From DQG towards DQG+T1+T2, one inequality at a time: cyclopentadienone (C₅H₄O), (6e, 6o)

The model geometry is planar C2v, with these bond lengths in Å: C1–O 1.20; C1–C2, C1–C5 1.50; C2–C3, C4–C5 1.33; C3–C4 1.48; C2–H1, C5–H4 1.07; C3–H2, C4–H3 1.08. Angles: C5–C1–C2 105°, H1–C2–C1 123°, H2–C3–C2 128°. H is the Coulomb Hamiltonian of 6 electrons in the 6 natural orbitals of a ¹A₁ CASSCF/cc-pVDZ solution, with 18 inner orbitals (11 a₁, 7 b₂) kept full. This finite model is defined by its integrals in double precision, and its lower bounds say nothing about the continuum.

Orbitals (C2v labels; main atomic weights):
1 (b₁): π(C–O, C–C); C3/C4 2p 30%, C2/C5 2p 29%, C1 2p 24%
2 (b₁): π(C1–O, C3–C4); O 2p 46%, C3/C4 2p 30%
3 (a₂): π(C2–C3, C4–C5); C2/C5 2p 63%, C3/C4 2p 36%
4 (b₁): mixed π; C3/C4 2p 36%, C2/C5 2p 34%
5 (a₂): π*(C–C); C3/C4 2p 63%, C2/C5 2p 36%
6 (b₁): π*(C–O, C–C); C1 2p 46%, C2/C5 2p 26%

The determinant Φ with occupations |222000⟩ lies at −266.5008 hartree. E is H's lowest singlet eigenvalue, in millihartree (mEh) from there, and −E will be called the correlation energy. Starting from the DQG lower bound, how much does each short violated inequality of type T1 or T2 buy?

Energy bounds are rounded outwards (lower ones down, upper ones up). The gaps and percentages that follow come from the printed numbers.

⟨H⟩ is linear in the one- and two-electron density matrices (the moments), so its minimum under conditions that every state obeys is a lower bound, here certified in interval arithmetic. The minimizing moments are called the optimum. With annihilators a, occupations n = a†a and their total N, ⟨B†B⟩ ≥ 0 for any linear combination B of monomials aa (D), a†a† (Q) or a†a (G). For aaa (T1) or a†aa (T2), the three-electron terms cancel in ⟨B†B + BB†⟩ ≥ 0. The moments are spin-invariant, and obey the sum rules ⟨X(N − 6)⟩ = ⟨XS_z⟩ = 0 for X = 1 or a†a.

Full CI (95 ¹A₁ functions) gives a state Ψ with the leading weights |222000⟩ 0.876, |220200⟩ 0.017, |121110⟩ 0.017, |211110⟩ 0.015, |202200⟩ 0.014, |112101⟩ 0.012 and occupations 1.943, 1.908, 1.892, 0.135, 0.065, 0.056. Ψ proves E ≤ −92.4238 and is numerically exact, so a lower bound's gap to that is its own slack. DQG gives E ≥ −97.60, a gap of 5.6% of the correlation energy, and DQG+T1+T2 gives E ≥ −92.5073 (0.090%, in 1.0 s). Each step below finds a few monomials that expose a violation in the last optimum, imposes the condition on all their combinations (a small block of its matrix), and minimizes again. Progress is given as a share of the way from DQG to DQG+T1+T2. Moments are uncertified, and those of the DQG optimum include the occupations 1.940, 1.901, 1.882, 0.149, 0.067, 0.060.

Step 1. The optimum violates T1 on orbitals 1 [π(C–O, C–C)], 2 [π(C1–O, C3–C4)], 4 [mixed π] and 5 [π*(C–C)]. Take B₁ = a₅↑a₄↑a₁↓ and B₂ = a₅↑a₄↑a₂↓ (braces are anticommutators).
rounded mean of | Ψ | DQG
{B₁†, B₁} = n₁↓n₄↑n₅↑ + (1−n₁↓)(1−n₄↑)(1−n₅↑) = 1 − n₁↓ − n₄↑ − n₅↑ + n₁↓n₄↑ + n₁↓n₅↑ + n₄↑n₅↑ | 0.010 | 0.006
{B₂†, B₂} = n₂↓n₄↑n₅↑ + (1−n₂↓)(1−n₄↑)(1−n₅↑) | 0.013 | 0.001
{B₁†, B₂} = [n₄↑n₅↑ − (1−n₄↑)(1−n₅↑)]a†₁↓a₂↓ = −(1 − n₄↑ − n₅↑)a†₁↓a₂↓ | −0.008 | −0.010
In the last column the cross term's size exceeds the Cauchy–Schwarz limit √(0.006×0.001) = 0.002. For B = B₁ + B₂, ⟨B†B + BB†⟩ = 0.006 + 0.001 − 2×0.010 = −0.013, against 0.007 in Ψ. Then E ≥ −97.34, up by 0.26, and 5.1% of the way.

Step 2. The optimum violates T2 on orbitals 4 [mixed π] and 5 [π*(C–C)]. For B = a†₅↓a₅↑a₄↑, {B†, B} = n₄↑n₅↑(1−n₅↓) + (1−n₄↑)(1−n₅↑)n₅↓ = n₅↓ + n₄↑n₅↑ − n₄↑n₅↓ − n₅↑n₅↓ has the mean 0.004 in Ψ, but −0.004 in that optimum. Then E ≥ −97.17, up by 0.17, and 8.4% of the way.

Step 3. The optimum violates T2 on orbitals 1 [π(C–O, C–C)], 2 [π(C1–O, C3–C4)] and 3 [π(C2–C3, C4–C5)]. Take B₁ = a†₂↓a₃↑a₁↑ and B₂ = a†₁↓a₃↑a₂↑.
rounded mean of | Ψ | after step 2
{B₁†, B₁} = n₁↑(1−n₂↓)n₃↑ + (1−n₁↑)n₂↓(1−n₃↑) = n₂↓ − n₁↑n₂↓ + n₁↑n₃↑ − n₂↓n₃↑ | 0.027 | 0.023
{B₂†, B₂} = (1−n₁↓)n₂↑n₃↑ + n₁↓(1−n₂↑)(1−n₃↑) | 0.009 | 0.005
{B₁†, B₂} = −[n₃↑ + (1−n₃↑)]a†₁↑a†₁↓a₂↓a₂↑ = −a†₁↑a†₁↓a₂↓a₂↑ | −0.013 | −0.016
In the last column the cross term's size exceeds the Cauchy–Schwarz limit √(0.023×0.005) = 0.011. For B = B₁ + 2B₂, ⟨B†B + BB†⟩ = 0.023 + 4×0.005 − 4×0.016 = −0.021, against 0.011 in Ψ. Then E ≥ −97.11, up by 0.06, and 9.6% of the way.

Step 4. The optimum violates T2 on orbitals 3 [π(C2–C3, C4–C5)], 4 [mixed π] and 5 [π*(C–C)]. Take B₁ = a†₃↓a₄↑a₃↑ and B₂ = a†₅↓a₅↑a₄↑.
rounded mean of | Ψ | after step 3
{B₁†, B₁} = n₃↑(1−n₃↓)n₄↑ + (1−n₃↑)n₃↓(1−n₄↑) = n₃↓ − n₃↑n₃↓ + n₃↑n₄↑ − n₃↓n₄↑ | 0.0226 | 0.0248
{B₂†, B₂} = n₄↑n₅↑(1−n₅↓) + (1−n₄↑)(1−n₅↑)n₅↓ | 0.0038 | 0.0000
{B₁†, B₂} = −[n₄↑ + (1−n₄↑)]a†₃↑a†₅↓a₅↑a₃↓ = −a†₃↑a†₅↓a₅↑a₃↓ | 0.0054 | 0.0084
In the last column B₂ has a mean square of about zero, which by Cauchy–Schwarz leaves no room for such a cross term. For B = B₁ − 2B₂, ⟨B†B + BB†⟩ = 0.0248 + 4×0.0000 − 4×0.0084 = −0.0088, against 0.0162 in Ψ. Then E ≥ −96.87, up by 0.24, and 14% of the way.

Step 5. The optimum violates T1 on orbitals 1 [π(C–O, C–C)], 2 [π(C1–O, C3–C4)], 3 [π(C2–C3, C4–C5)] and 5 [π*(C–C)]. Take B₁ = a₅↑a₃↑a₂↑ and B₂ = a₅↑a₃↑a₁↑.
rounded mean of | Ψ | after step 4
{B₁†, B₁} = n₂↑n₃↑n₅↑ + (1−n₂↑)(1−n₃↑)(1−n₅↑) = 1 − n₂↑ − n₃↑ − n₅↑ + n₂↑n₃↑ + n₂↑n₅↑ + n₃↑n₅↑ | 0.0071 | 0.0057
{B₂†, B₂} = n₁↑n₃↑n₅↑ + (1−n₁↑)(1−n₃↑)(1−n₅↑) | 0.0051 | −0.0005
{B₁†, B₂} = [n₃↑n₅↑ − (1−n₃↑)(1−n₅↑)]a†₂↑a₁↑ = −(1 − n₃↑ − n₅↑)a†₂↑a₁↑ | −0.0059 | −0.0042
The last column's −0.0005 for B₂ is already impossible, and the cross term makes it worse. For B = B₁ + B₂, ⟨B†B + BB†⟩ = 0.0057 − 0.0005 − 2×0.0042 = −0.0032, against 0.0004 in Ψ. Then E ≥ −96.72, up by 0.15, and 17% of the way.

Step 6. The optimum violates T1 on orbitals 1 [π(C–O, C–C)], 3 [π(C2–C3, C4–C5)], 4 [mixed π] and 6 [π*(C–O, C–C)]. Take B₁ = a₄↓a₃↑a₁↑ and B₂ = a₆↓a₃↑a₁↑.
rounded mean of | Ψ | after step 5
{B₁†, B₁} = n₁↑n₃↑n₄↓ + (1−n₁↑)(1−n₃↑)(1−n₄↓) = 1 − n₁↑ − n₃↑ − n₄↓ + n₁↑n₃↑ + n₁↑n₄↓ + n₃↑n₄↓ | 0.0249 | 0.0261
{B₂†, B₂} = n₁↑n₃↑n₆↓ + (1−n₁↑)(1−n₃↑)(1−n₆↓) | 0.0128 | 0.0045
{B₁†, B₂} = [n₁↑n₃↑ − (1−n₁↑)(1−n₃↑)]a†₄↓a₆↓ = −(1 − n₁↑ − n₃↑)a†₄↓a₆↓ | 0.0121 | 0.0134
In the last column the cross term's size exceeds the Cauchy–Schwarz limit √(0.0261×0.0045) = 0.0108. For B = B₁ − 2B₂, ⟨B†B + BB†⟩ = 0.0261 + 4×0.0045 − 4×0.0134 = −0.0095, against 0.0277 in Ψ. Then E ≥ −96.70, up by 0.02, and 18% of the way.

Step 7. The optimum violates T2 on orbitals 1 [π(C–O, C–C)], 2 [π(C1–O, C3–C4)], 3 [π(C2–C3, C4–C5)] and 5 [π*(C–C)]. Take B₁ = a†₂↓a₃↑a₁↑, B₂ = a†₁↓a₃↑a₂↑ and B₃ = a†₅↓a₅↑a₃↑.
rounded mean of | Ψ | after step 6
{B₁†, B₁} = n₁↑(1−n₂↓)n₃↑ + (1−n₁↑)n₂↓(1−n₃↑) = n₂↓ − n₁↑n₂↓ + n₁↑n₃↑ − n₂↓n₃↑ | 0.0270 | 0.0271
{B₂†, B₂} = (1−n₁↓)n₂↑n₃↑ + n₁↓(1−n₂↑)(1−n₃↑) | 0.0089 | 0.0088
{B₃†, B₃} = n₃↑n₅↑(1−n₅↓) + (1−n₃↑)(1−n₅↑)n₅↓ | 0.0136 | 0.0074
{B₁†, B₂} = −[n₃↑ + (1−n₃↑)]a†₁↑a†₁↓a₂↓a₂↑ = −a†₁↑a†₁↓a₂↓a₂↑ | −0.0127 | −0.0155
{B₁†, B₃} = −[n₃↑ + (1−n₃↑)]a†₁↑a†₅↓a₅↑a₂↓ = −a†₁↑a†₅↓a₅↑a₂↓ | −0.0022 | −0.0037
{B₂†, B₃} = −[n₃↑ + (1−n₃↑)]a†₂↑a†₅↓a₅↑a₁↓ = −a†₂↑a†₅↓a₅↑a₁↓ | −0.0022 | −0.0037
For B = B₁ + 2B₂ + B₃, the last column gives ⟨B†B + BB†⟩ = 0.0271 + 4×0.0088 + 0.0074 − 4×0.0155 − 2×0.0037 − 4×0.0037 = −0.0145, against 0.0122 in Ψ. Then E ≥ −96.62, up by 0.08, and 19% of the way.

Step 8. The optimum violates T2 on orbitals 4 [mixed π], 5 [π*(C–C)] and 6 [π*(C–O, C–C)]. Take B₁ = a†₆↓a₆↑a₅↑, B₂ = a†₆↓a₅↑a₄↑ and B₃ = a†₅↓a₆↑a₄↑.
rounded mean of | Ψ | after step 7
{B₁†, B₁} = n₅↑n₆↑(1−n₆↓) + (1−n₅↑)(1−n₆↑)n₆↓ = n₆↓ + n₅↑n₆↑ − n₅↑n₆↓ − n₆↑n₆↓ | 0.0138 | 0.0118
{B₂†, B₂} = n₄↑n₅↑(1−n₆↓) + (1−n₄↑)(1−n₅↑)n₆↓ | 0.0125 | 0.0113
{B₃†, B₃} = n₄↑(1−n₅↓)n₆↑ + (1−n₄↑)n₅↓(1−n₆↑) | 0.0135 | 0.0110
{B₁†, B₂} = −[n₅↑(1−n₆↓) − (1−n₅↑)n₆↓]a†₆↑a₄↑ = −(n₅↑ − n₆↓)a†₆↑a₄↑ | 0.0071 | 0.0042
{B₁†, B₃} = −[n₆↑ + (1−n₆↑)]a†₅↑a†₅↓a₆↓a₄↑ = −a†₅↑a†₅↓a₆↓a₄↑ | 0.0069 | 0.0078
{B₂†, B₃} = −[n₄↑ + (1−n₄↑)]a†₅↑a†₅↓a₆↓a₆↑ = −a†₅↑a†₅↓a₆↓a₆↑ | −0.0038 | −0.0082
For B = B₁ − B₂ − B₃, the last column gives ⟨B†B + BB†⟩ = 0.0118 + 0.0113 + 0.0110 − 2×0.0042 − 2×0.0078 − 2×0.0082 = −0.0063, against 0.0042 in Ψ. Then E ≥ −96.57, up by 0.05, and 20% of the way.

Some later steps, taken in the same way:
step | type | the block's lowest eigenvalue | E ≥ | of the way | gap over −E
10 | T1 | −0.0017 | −96.51 | 21% | 4.4%
15 | T1 | −0.00093 | −96.25 | 27% | 4.1%
20 | T1 | −0.00037 | −96.09 | 30% | 4.0%
30 | T2 | −0.00055 | −95.93 | 33% | 3.8%
40 | T2 | −0.00011 | −95.90 | 33% | 3.8%

At step 10, withdrawing the block of step 1, 2, 3, 4, 5, 6, 7 or 8 would cost under 0.01, under 0.01, under 0.01, 0.18, 0.12, under 0.01, 0.09 or 0.03 mEh. After step 40, the whole matrices still have an eigenvalue of −0.0067 in T1 and −0.0094 in T2.